Adding strictly correlated electrons to 6 sites of a square lattice

A finite lattice model has any number of electrons, at most one per site. The sites are A (1,0), B (3,0), C (0,1), D (1,1), E (2,1), F (2,2):

    A   B
  C D E
      F

The Coulomb pair energy 120/r is rounded to w = 120, 85, 60, 54, 38 at squared distances r² = 1, 2, 4, 5, 10. For 0 ≤ x ≤ 0.9 the mean occupations are ρ = A 0.8, B x, C x, D 0.6, E 0.9, F 0.1 + x. A plan is a mixture of configurations (lists of occupied sites) with these means, and V(x) is the least mean repulsion of any plan.

The pair energies are
   B  C   D   E   F
A 60 85 120  85  54
B    38  54  85  54
C       120  60  54
D           120  85
E               120

Lower bounds. For a potential u on the sites, let c be the least of repulsion minus summed u over the 64 configurations. Averaging over a plan gives V(x) ≥ c + Σ u_i ρ_i(x), a line of slope u_B + u_C + u_F. Each u below is optimal at the stated x, and a configuration that attains c is in brackets.
1. At x = 0, u = (205, 139, 145, 240, 240, 174) has c = 230 − 590 = −360 (ACE) and Σuρ = 541.4 + 458x, so V ≥ 181.4 + 458x.
2. At x = 0.9, u = (404, 291, 357, 499, 470, 367) has c = 1194 − 2388 = −1194 (ABCDEF) and Σuρ = 1082.3 + 1015x, so V ≥ −111.7 + 1015x.
3. Lines 1 and 2 cross at x ≈ 0.53, where u = (265, 199, 218, 344, 356, 259) has c = 524 − 1164 = −640 (ABDE) and Σuρ = 764.7 + 676x, so V ≥ 124.7 + 676x.
4. Lines 1 and 3 cross at x ≈ 0.26, where u = (234, 168, 199, 294, 294, 228) has c = 427 − 924 = −497 (ABDF) and Σuρ = 651 + 595x, so V ≥ 154 + 595x.
5. Lines 2 and 3 cross at x ≈ 0.70, where u = (344, 237, 297, 423, 394, 297) has c = 724 − 1598 = −874 (ABCDF) and Σuρ = 913.3 + 831x, so V ≥ 39.3 + 831x.
6. Lines 3 and 4 cross at x ≈ 0.36, where u = (265, 199, 199, 310, 341, 244) has c = 413 − 1004 = −591 (ABCE) and Σuρ = 729.3 + 642x, so V ≥ 138.3 + 642x.
7. Lines 3 and 5 cross at x ≈ 0.55, where u = (303, 237, 256, 382, 394, 297) has c = 695 − 1487 = −792 (ABCEF) and Σuρ = 855.9 + 790x, so V ≥ 63.9 + 790x.
8. Lines 2 and 5 cross at x ≈ 0.82, where u = (366, 253, 319, 461, 432, 329) has c = 827 − 1831 = −1004 (ABCDE) and Σuρ = 991.1 + 901x, so V ≥ −12.9 + 901x.
9. Lines 4 and 6 cross at x ≈ 0.33, where u = (249, 183, 199, 294, 309, 228) has c = 413 − 940 = −527 (ABCE) and Σuρ = 676.5 + 610x, so V ≥ 149.5 + 610x.
10. Lines 5 and 8 cross at x ≈ 0.75, where u = (350, 253, 303, 445, 416, 313) has c = 827 − 1767 = −940 (ABCDE) and Σuρ = 952.7 + 869x, so V ≥ 12.7 + 869x.

Upper bounds. At both ends, and wherever the highest line changes, a plan attains it:
x = 0: 0.4 AE + 0.3 ADE + 0.2 DE + 0.1 ADF costs 0.4·85 + 0.3·325 + 0.2·120 + 0.1·259 = 181.4.
Lines 1 and 4, x = 27.4/137 = 0.2: 0.4 ADE + 0.2 ACE + 0.2 AEF + 0.1 BDE + 0.1 BDF costs 0.4·325 + 0.2·230 + 0.2·259 + 0.1·259 + 0.1·193 = 273.
Lines 4 and 9, x = 4.5/15 = 0.3: 0.3 ADE + 0.2 ACEF + 0.2 BDE + 0.1 ABDF + 0.1 ACE + 0.1 AEF costs 0.3·325 + 0.2·458 + 0.2·259 + 0.1·427 + 0.1·230 + 0.1·259 = 332.5.
Lines 9 and 6, x = 11.2/32 = 0.35: 0.3 ACEF + 0.3 ADE + 0.2 BDE + 0.1 ABDF + 0.05 ABCE + 0.05 AEF costs 0.3·458 + 0.3·325 + 0.2·259 + 0.1·427 + 0.05·413 + 0.05·259 = 363.
Lines 6 and 3, x = 13.6/34 = 0.4: 0.4 ACEF + 0.2 ADE + 0.2 BDE + 0.1 ABDE + 0.1 ABDF costs 0.4·458 + 0.2·325 + 0.2·259 + 0.1·524 + 0.1·427 = 395.1.
Lines 3 and 7, x = 60.8/114 = 8/15: 0.4 ACEF + 7/30 ABDE + 2/15 BCDE + 0.1 ABDF + 1/15 ADEF + 1/15 BDEF costs 0.4·458 + (7/30)·524 + (2/15)·477 + 0.1·427 + (1/15)·584 + (1/15)·518 = 14557/30.
Lines 7 and 5, x = 24.6/41 = 0.6: 0.2 ABCEF + 0.2 ACEF + 0.2 ADEF + 0.2 BCDE + 0.1 ABDE + 0.1 ABDF costs 0.2·695 + 0.2·458 + 0.2·584 + 0.2·477 + 0.1·524 + 0.1·427 = 537.9.
Lines 5 and 10, x = 26.6/38 = 0.7: 0.4 ABCEF + 0.3 ADEF + 0.2 BCDE + 0.1 ABCDF costs 0.4·695 + 0.3·584 + 0.2·477 + 0.1·724 = 621.
Lines 10 and 8, x = 25.6/32 = 0.8: 0.4 ABCEF + 0.2 ADEF + 0.2 BCDEF + 0.1 ABCDE + 0.1 ABCDF costs 0.4·695 + 0.2·584 + 0.2·790 + 0.1·827 + 0.1·724 = 707.9.
Lines 8 and 2, x = 98.8/114 = 13/15: 0.4 ABCEF + 0.2 BCDEF + 2/15 ABDEF + 2/15 ACDEF + 0.1 ABCDF + 1/30 ABCDE costs 0.4·695 + 0.2·790 + (2/15)·837 + (2/15)·903 + 0.1·724 + (1/30)·827 = 23039/30.
x = 0.9: 0.4 ABCEF + 0.2 BCDEF + 0.1 ABCDEF + 0.1 ABCDF + 0.1 ABDEF + 0.1 ACDEF costs 0.4·695 + 0.2·790 + 0.1·1194 + 0.1·724 + 0.1·837 + 0.1·903 = 801.8.
Mixing neighbouring plans attains it in between, so V is exact throughout. Its greatest sag below its end-to-end chord is 63.81, and relative to that the largest gap was 91% with 2 lines, 36% with 3 or 4, 8.2% with 5 to 7 and 2.7% with 8 or 9.

At a kink two potentials are optimal, so their difference stops a combination of counts n from fluctuating:
x | slope | in every optimal plan
0.2 | 458 → 595 | 54n(CDEF) + 29n(AB) = 137
0.3 | 595 → 610 | n(ABE) = 2
0.35 | 610 → 642 | 2n(E) + n(ABDF) = 4
0.4 | 642 → 676 | 34n(D) + 19n(C) + 15n(EF) = 49, and also n(CD) = 1
8/15 | 676 → 790 | n(ABCDEF) = 4
0.6 | 790 → 831 | n(ACD) = 2
0.7 | 831 → 869 | 11n(DE) + 8n(BF) + 3n(AC) = 33, and also n(ACDE) = 3
0.8 | 869 → 901 | n(ACDEF) = 4
13/15 | 901 → 1015 | n(ABCDEF) = 5
For any bias b between 458 and 595, V(x) − bx is least at x = 0.2. Of the slope's overall rise of 557, the kinks where the total number is sharp carry 137 at x = 0.2 (three electrons), 114 at x = 8/15 (four electrons) and 114 at x = 13/15 (five electrons).